Is there a bond in the 4fφu state of He₂³⁺?

An electron in ℝ³ has H = −½Δ − 2/r_A − 2/r_B in atomic units, with A and B fixed R apart. In ξ = (r_A+r_B)/R and η = (r_B−r_A)/R, the level that becomes 4f in the united atom, 4fφu, has axial angular momentum m = 3, no node in ξ and no node in η. With its energy E(R), does W = E + 4/R have a well, or dip under its limit at infinite R?

Bounds are rounded outwards (lower ones down, upper ones up), with R²E rounded down, distances after "good to" up and chords' coefficients to the nearest. The percentage and the limit on t come from the printed numbers, and are rounded down.

At large R, 4fφu becomes the symmetric pair of n = 4 parabolic states with n₁ = 0, n₂ = 0, at −1/8. There W ≈ −1/8 + 2/R + 60/R³ (uncertified), which repels at long range through the charges 2 and 1 of the fragments.

With E = −2p²/R², 2r_Ar_B(H−E) is the sum of X = −∂(ξ²−1)∂ + 9/(ξ²−1) + p²(ξ²−1) − 4Rξ on ξ > 1 and Y = −∂(1−η²)∂ + 9/(1−η²) + p²(1−η²) on |η| < 1. X's lowest eigenvalue α and Y's lowest β grow with p and cancel at the level, so 4fφu lies above a trial energy exactly when α + β > 0 there. On Laguerre and Legendre series, X and Y are diagonal plus a sum of squares. Dropping the squares beyond a cut gives exact floors under α and β, and zeroing the coefficients beyond it gives ceilings. At R = 150, cuts at N Laguerre and L Legendre terms of the right parity give:
N | L | W ≥ | W ≤ | above −1/8?
2 | 7 | −0.2060 | −0.1043 | undecided
2 | 8 | −0.1566 | −0.1087 | undecided
2 | 9 | −0.1231 | −0.1107 | yes
2 | 10 | −0.1134 | −0.1114 | yes
2 | 11 | −0.1120 | −0.1116 | yes
2 | 12 | −0.1118 | −0.1116 | yes

By the virial theorem the product RE falls as R grows, with slope −⟨−½Δ⟩. So a floor under E at R keeps W ≥ −1/8 inwards as far as (RE + 4)/(−1/8). From R = 150:
E(150) ≥ −0.139, so RW ≥ 150×(−0.139) + 4 = −16.85, good to 135.
E(135) ≥ −0.14, so RW ≥ 135×(−0.14) + 4 = −14.9, good to 120.
E(120) ≥ −0.142, so RW ≥ 120×(−0.142) + 4 = −13.04, good to 105.
E(105) ≥ −0.145, so RW ≥ 105×(−0.145) + 4 = −11.225, good to 90.
E(90) ≥ −0.148, so RW ≥ 90×(−0.148) + 4 = −9.32, good to 75.
E(75) ≥ −0.152, so RW ≥ 75×(−0.152) + 4 = −7.4, good to 60.
E(60) ≥ −0.159, so RW ≥ 60×(−0.159) + 4 = −5.54, good to 45.
E(45) ≥ −0.169, so RW ≥ 45×(−0.169) + 4 = −3.605, good to 29.
E(29) ≥ −0.193, so RW ≥ 29×(−0.193) + 4 = −1.597, good to 13.
E(13) ≥ −0.277, so RW ≥ 13×(−0.277) + 4 = 0.399, which isn't negative.
These 10 steps (50 ms) prove W ≥ −1/8 for all R ≤ 150. They exclude neither a well above −1/8 nor one beyond 150. The 2/R alone would allow steps of 2/(1/8) ≈ 16; the first is 15, and the shortest but the last 15.

As the lowest level of its symmetry, 4fφu also has a concave R²E, since in lengths scaled by R it is the minimum of expectation values that are linear in R. So its chords are floors, and 5 of them (with coefficients shown rounded) do the same work:
0 to 10: R²E from 0 to −31.3, so W ≥ 0.87/R ≥ 0.08700
10 to 20: R²E from −31.3 to −89.73, so W ≥ 27.13/R² − 1.843/R ≥ −0.02433
20 to 50: R²E from −89.73 to −411.64, so W ≥ 124.877/R² − 6.73033/R ≥ −0.09069
50 to 100: R²E from −411.64 to −1449.49, so W ≥ 626.21/R² − 16.757/R ≥ −0.11211
100 to 150: R²E from −1449.49 to −3112.14, so W ≥ 1875.81/R² − 29.253/R ≥ −0.11405

At R = 150, E ≤ −0.13831 lies at least 0.0133 under −1/8, which is at least 49.8% of the repulsion 4/150. Multiplying both charges by t and dividing R by t multiplies E by t² and the repulsion by t³, so 4fφu would dip under its limit for t < 0.498.